Quantum Max Cut on a 3-regular graph with 14 vertices and 21 edges

On 14 qubits, hᵢⱼ = (1 − SWAPᵢⱼ)/2 projects on a singlet. Bound the top eigenvalue λ of Σ hᵢⱼ over the 21 edges 1–2, 1–9, 1–12, 2–3, 2–6, 3–4, 3–13, 4–5, 4–11, 5–6, 5–10, 6–7, 7–8, 7–14, 8–9, 8–14, 9–10, 10–11, 11–12, 12–13, 13–14.

Bounds are rounded outwards (lower ones down, upper ones up). Percentages come from the printed bounds, and the share of λ that the matching achieves is rounded down.

Any state's score bounds λ from below. A maximum cut, {1,3,4,6,8,10,12,14} | {2,5,7,9,11,13}, misses 1–12, 3–4, 8–14, and scores 18/2 as a product state. Singlets on the matching 1–12, 2–6, 3–13, 4–11, 5–10, 7–14, 8–9 leave 1/4 on the other edges, and score 7 + 14/4 = 10.5.

From above, a star of d edges has Σh ≤ (d+1)/2, so the positive parts of 2⟨h⟩ − 1 form a fractional matching. Its dual, yᵢ + yⱼ ≥ 1 with y = 1/2 on every vertex, gives λ ≤ (21 + 7)/2 = 14.

Squares of Hermitian operators are nonnegative, and expand by h² = h and {hᵢⱼ, hᵢₖ} = (hᵢⱼ + hᵢₖ − hⱼₖ)/2. Images are under (1 2)(3 12)(4 11)(5 10)(6 9)(7 8).
  (9 − 5(h₁,₂ + h₁,₁₂) − 3h₁,₉)² = 81 − 45(h₁,₂ + h₁,₁₂) − 30h₁,₉ − 7.5(h₂,₉ + h₉,₁₂) − 12.5h₂,₁₂, weight 7, 2 images
  (2 − (h₃,₄ + h₄,₅ + h₄,₁₁))² = 4 − 2(h₃,₄ + h₄,₅ + h₄,₁₁) − 0.5(h₃,₅ + h₃,₁₁ + h₅,₁₁), weight 158, 2 images
  (9 − 5(h₄,₅ + h₅,₁₀) − 3h₅,₆)² = 81 − 45(h₄,₅ + h₅,₁₀) − 30h₅,₆ − 7.5(h₄,₆ + h₆,₁₀) − 12.5h₄,₁₀, weight 7, 2 images
  (10 − 4(h₁,₉ + h₉,₁₀) − 7h₈,₉)² = 100 − 42(h₁,₉ + h₉,₁₀) − 63h₈,₉ − 14(h₁,₈ + h₈,₁₀) − 8h₁,₁₀, weight 10, 2 images
  (7 − 4(h₁,₁₂ + h₁₁,₁₂) − 2h₁₂,₁₃)² = 49 − 28(h₁,₁₂ + h₁₁,₁₂) − 16h₁₂,₁₃ − 8h₁,₁₁ − 4(h₁,₁₃ + h₁₁,₁₃), weight 11, 2 images
  (5 − 2(h₃,₁₃ + h₁₂,₁₃) − 3h₁₃,₁₄)² = 25 − 11(h₃,₁₃ + h₁₂,₁₃) − 15h₁₃,₁₄ − 2h₃,₁₂ − 3(h₃,₁₄ + h₁₂,₁₄), weight 41
  (3 − 2(h₇,₈ + h₇,₁₄ + h₈,₁₄))² = 9 − 6(h₇,₈ + h₇,₁₄ + h₈,₁₄), weight 105
The weighted sum is ≥ 0, with constant 2×7×81 + 2×158×4 + 2×7×81 + 2×10×100 + 2×11×49 + 41×25 + 105×9 = 8580. Dropping non-edges, each coefficient of −h should reach 630:
  1–2: 2×7×45 = 630
  1–9, 2–6: 7×30 + 10×42 = 630
  1–12, 2–3: 7×45 + 11×28 = 623, short by 7 each
  3–4, 11–12: 158×2 + 11×28 = 624, short by 6 each
  3–13, 12–13: 11×16 + 41×11 = 627, short by 3 each
  4–5, 10–11: 158×2 + 7×45 = 631
  4–11: 2×158×2 = 632
  5–6, 9–10: 7×30 + 10×42 = 630
  5–10: 2×7×45 = 630
  6–7, 8–9: 10×63 = 630
  7–8: 105×6 = 630
  7–14, 8–14: 105×6 = 630
  13–14: 41×15 = 615, short by 15
Since h ≤ 1, λ ≤ (8580 + 47)/630 < 13.6937.

Diagonalization certifies 12.2629 ≤ λ ≤ 12.2630. Measured from the lower end, the stars are 14% off and these squares 12%. At level k of a hierarchy, a semidefinite program finds the best sum of squares of degree-k polynomials in Paulis or swaps:
  Pauli level 1 (49 moments): λ ≤ 17.5371, 43% off
  swap level 1 (1576 moments, 1 s): λ ≤ 12.8732, 5.0% off
  Pauli level 2 (1576 moments, 3 s): λ ≤ 12.5077, 2.0% off

Uncertified ⟨h⟩ at swap level 1 (in brackets, the top eigenstate), for one edge of each symmetry class: 0.63 (0.51) on 1–2, 0.57 (0.51) on 1–9, 0.66 (0.75) on 1–12, 0.62 (0.53) on 3–4, 0.55 (0.42) on 3–13, 0.62 (0.58) on 4–5, 0.64 (0.71) on 4–11, 0.56 (0.46) on 5–6, 0.70 (0.77) on 5–10, 0.75 (0.80) on 6–7, 0.51 (0.48) on 7–8, 0.48 (0.41) on 7–14, 0.76 (0.85) on 13–14.

By the printed squares alone, the matching achieves 10.5/13.6937 ≥ 76.6% of λ.